The best order of 7 unequal line charges in a linear harmonic trap

7 classical particles move on the x axis: 4 of kind A (charge q = 1, trap energy 0.5x²), 2 of kind B (charge q = 3, trap energy 1.5x²) and 1 of kind C (charge q = 4, trap energy 2x²). A pair at distance r adds −qq′ ln r. Find the order in the ground state, and enclose its energy E₀.

Bounds, including the cost of other orders, are rounded outwards (lower ones down, upper ones up), and the closest rival's energy down and its slack up. Percentages come from the printed bounds.

Clusters first. Write each trap energy as kx²/2. The k total 14, so Lagrange's identity bounds the trap energy below by Σ_pairs kk′r²/28, and each pair can be minimized alone.
pair | number | energy | best r | minimum
AA | 6 | (1/28)r² − ln r | 3.742 | −0.8195
AB | 8 | (3/28)r² − 3 ln r | 3.742 | −2.4586
AC | 4 | (1/7)r² − 4 ln r | 3.742 | −3.2781
BB | 1 | (9/28)r² − 9 ln r | 3.742 | −7.3758
BC | 2 | (3/7)r² − 12 ln r | 3.742 | −9.8343
So E₀ ≥ −64.75. The sum of a triple's three such pair energies has the minimum (certified as below) AAA −2.112 (×4), ABA −5.181 (×12), ACA −6.774 (×6), ABB −10.998 (×4), ACB −14.113 (×8), BCB −23.418 (×1). Each pair lies in 5 triples, and dividing the total by 5 gives E₀ ≥ −58.32. The 35 clusters of 4, divided by 10, give −53.47. The 21 clusters of 5, divided by 10, give −49.88.

In a fixed order each pair energy is convex in x′ − x, so it lies above its tangent at trial positions, a constant force qq′/r. The particles then decouple. With G the net force on one from the others, minimizing kx²/2 − Gx gives E ≥ E_trial − Σ (kx − G)²/(2k) for that whole order. Take AABCBAA at −4.17, −3.27, −1.95, 0, 1.95, 3.27, 4.17. For each later particle, a row gives the distance, the pair energy and the force on that particle.
A₁ | 0.9, 0.10536, 1.1111 | 2.22, −2.39252, 1.3514 | 4.17, −5.71166, 0.9592 | 6.12, −5.43469, 0.4902 | 7.44, −2.00687, 0.1344 | 8.34, −2.12106, 0.1199
A₂ | 1.32, −0.8329, 2.2727 | 3.27, −4.73916, 1.2232 | 5.22, −4.95749, 0.5747 | 6.54, −1.87794, 0.1529 | 7.44, −2.00687, 0.1344
B₃ | 1.95, −8.01395, 6.1538 | 3.9, −12.24879, 2.3077 | 5.22, −4.95749, 0.5747 | 6.12, −5.43469, 0.4902
C₄ | 1.95, −8.01395, 6.1538 | 3.27, −4.73916, 1.2232 | 4.17, −5.71166, 0.9592
B₅ | 1.32, −0.8329, 2.2727 | 2.22, −2.39252, 1.3514
A₆ | 0.9, 0.10536, 1.1111
particle | G | kx | slack
A₁ | −4.1662 | −4.17 | 7.2×10⁻⁶
A₂ | −3.2468 | −3.27 | 0.00027
B₃ | −5.9023 | −5.85 | 0.00046
C₄ | 0 | 0 | 0
B₅ | 5.9023 | 5.85 | 0.00046
A₆ | 3.2468 | 3.27 | 0.00027
A₇ | 4.1662 | 4.17 | 7.2×10⁻⁶
The rows' pair energies sum to −17.56144 − 14.41436 − 30.65492 − 18.46477 − 3.22542 + 0.10536, and the trap adds 39.48930. The minimum for AABCBAA is therefore in [−44.7278, −44.7262].

trial for AABCBAA | lower | upper | gap/(Σ_pairs qq′)
equal spacing 1.4 from −4.2, matched to the equilibrium | −54 | −41 | 16%
equilibrium rounded to 0.1 | −44.757 | −44.707 | 0.063%
equilibrium rounded to 0.01 | −44.7278 | −44.7262 | 0.0020%
equilibrium rounded to 0.001 | −44.7265974 | −44.7265900 | 9.4×10⁻⁶%
Here Σ_pairs qq′ = 79. Measured from the final upper bound, the cluster bounds leave 25%, 17%, 11% and 6.5%.

The closest rival, AABBCAA, taken at −4.18, −3.28, −1.97, −0.25, 1.69, 3.23, 4.15, has the unbalanced forces 0.012, 0.018, −0.021, 0.007, −0.033, 0.008, −0.01, so it can't go below its energy less its slack, −44.6533 − 0.0006 = −44.6539. Certifying all 54 orders (up to reflection) at their equilibria, in interval arithmetic, took 0.1 s. The table has the lowest 14 and the highest two.
rank | order | spacings | E, at least
1 | AABCBAA | 0.90, 1.31, 1.95, 1.95, 1.31, 0.90 | −44.7265922
2 | AABBCAA | 0.90, 1.30, 1.72, 1.94, 1.54, 0.92 | −44.6535
3 | AAACBBA | 0.88, 0.78, 1.44, 1.92, 1.78, 1.49 | −44.616
4 | AAABCBA | 0.87, 0.77, 1.22, 1.92, 2.02, 1.50 | −44.614
5 | AABCABA | 0.90, 1.31, 1.95, 1.39, 1.24, 1.49 | −44.612
6 | AABACBA | 0.90, 1.30, 1.19, 1.38, 2.01, 1.50 | −44.577
7 | AACBABA | 0.92, 1.54, 1.93, 1.18, 1.22, 1.48 | −44.520
8 | AACABBA | 0.91, 1.53, 1.38, 1.17, 1.76, 1.49 | −44.511
9 | ABACABA | 1.48, 1.24, 1.39, 1.39, 1.24, 1.48 | −44.495
10 | AAABBCA | 0.87, 0.77, 1.21, 1.69, 1.98, 1.75 | −44.450
11 | AABBACA | 0.90, 1.30, 1.70, 1.17, 1.42, 1.74 | −44.420
12 | ABAACBA | 1.48, 1.20, 0.69, 1.34, 2.00, 1.50 | −44.410
13 | AABABCA | 0.90, 1.29, 1.18, 1.16, 1.97, 1.75 | −44.394
14 | AAABCAB | 0.87, 0.77, 1.21, 1.91, 1.43, 1.32 | −44.352
53 | BAAAABC | 1.24, 0.67, 0.64, 0.64, 1.11, 2.03 | −43.31
54 | BBAAAAC | 1.84, 1.12, 0.64, 0.63, 0.66, 1.42 | −43.28
The first equilibrium's energy is at most −44.7265921. So −44.7265922 ≤ E₀ ≤ −44.7265921, and the ground state is AABCBAA. Any inequivalent order costs at least 0.073 more, about 0.092% of Σ_pairs qq′.